A relativistic kinetic energy with a quadratic-plus-quartic potential on the line

(a) A particle on the line has H = √(p² + M²) + V with M = 0 and V = x⁴/4 + 2x² (ħ = c = 1). Enclose its lowest energy E₀.
(b) As in (a), with M = 1/2.
(c) As in (a), with M = 2.

Bounds are rounded outwards (lower ones down, upper ones up). Gaps and percentages come from the rounded numbers as printed.

(a) As e^(−t|p|) preserves positivity, Barta's |p| ≥ (|p|φ)/φ holds for φ > 0. On the Poisson kernel b(b² + x²)^(−1), |p| acts as −∂/∂b. Take x > 0, since all terms are even.

φ = (16/25 + x²)^(−1) gives |p| ≥ (4/5 − 5x²/4)/(16/25 + x²). With U = V + (4/5 − 5x²/4)/(16/25 + x²),
  (25x² + 16)(U − 53/50) = 25x⁶/4 + 54x⁴ − 103x²/4 + 76/25 = (x² − 1/5)²(25x²/4 + 138/5) + (289/10)(x² − 22/85)² ≥ 0
so E₀ ≥ 53/50 = 1.06.

Upper bound. The state ψ = e^(−a²x²/2) has ⟨H⟩ = a/√π + 3/(16a⁴) + 1/a². That is least near a = 1.60, and a = 3/2 gives E₀ ≤ 3/(2√π) + 1/27 + 4/9 = 13/27 + 3/(2√π) < 1.328.

So 1.060 ≤ E₀ ≤ 1.328, a gap of 20% of the height above M + min V (1.32). Numerically (uncertified) E₀ ≈ 1.3183. On the same scale the lower bound misses it by 20%, and the upper by 0.73%.

(b) By Cauchy–Schwarz, √(p² + M²) ≥ k|p| + M√(1 − k²) for 0 ≤ k ≤ 1.

φ = (9/16 + x²)^(−1) gives |p| ≥ (3/4 − 4x²/3)/(9/16 + x²). With k = 4/5 and U = V + (4/5)((3/4 − 4x²/3)/(9/16 + x²)),
  (16x² + 9)(U − 91/100) = 4x⁶ + 137x⁴/4 − 1022x²/75 + 141/100 = (x² − 1/5)²(4x² + 141/4) + 3x⁴/5 + 47x²/150 ≥ 0
so E₀ ≥ 91/100 + 3/10 = 121/100 = 1.21.

Upper bound. The state ψ = e^(−a²x²/2) has ⟨H⟩ ≤ √(a²/2 + 1/4) + 3/(16a⁴) + 1/a², by concavity of the root. That is least near a = 1.53, and a = 3/2 gives E₀ ≤ √22/4 + 1/27 + 4/9 = 13/27 + √22/4 < 1.66.

So 1.21 ≤ E₀ ≤ 1.66, a gap of 45% of the height above M + min V (1.01). Numerically (uncertified) E₀ ≈ 1.505. On the same scale the lower bound misses it by 29%, and the upper by 15%.

(c) φ = (25/64 + x²)^(−1) gives |p| ≥ (5/8 − 8x²/5)/(25/64 + x²). With k = 5/13 and U = V + (5/13)((5/8 − 8x²/5)/(25/64 + x²)),
  (64x² + 25)(U − 9/16) = 16x⁶ + 537x⁴/4 − 330x²/13 + 275/208 = (1584/13)(x² − 5/48)² + 16x⁶ + 645x⁴/52 ≥ 0
so E₀ ≥ 9/16 + 24/13 = 501/208 > 2.408.

Upper bound. The state ψ = e^(−a²x²/2) has ⟨H⟩ ≤ √(a²/2 + 4) + 3/(16a⁴) + 1/a², by concavity of the root. That is least near a = 1.80, and a = 7/4 gives E₀ ≤ √354/8 + 48/2401 + 16/49 < 2.699.

So 2.408 ≤ E₀ ≤ 2.699, a gap of 44% of the height above M + min V (0.658). Numerically (uncertified) E₀ ≈ 2.6582. On the same scale the lower bound misses it by 38%, and the upper by 6.2%.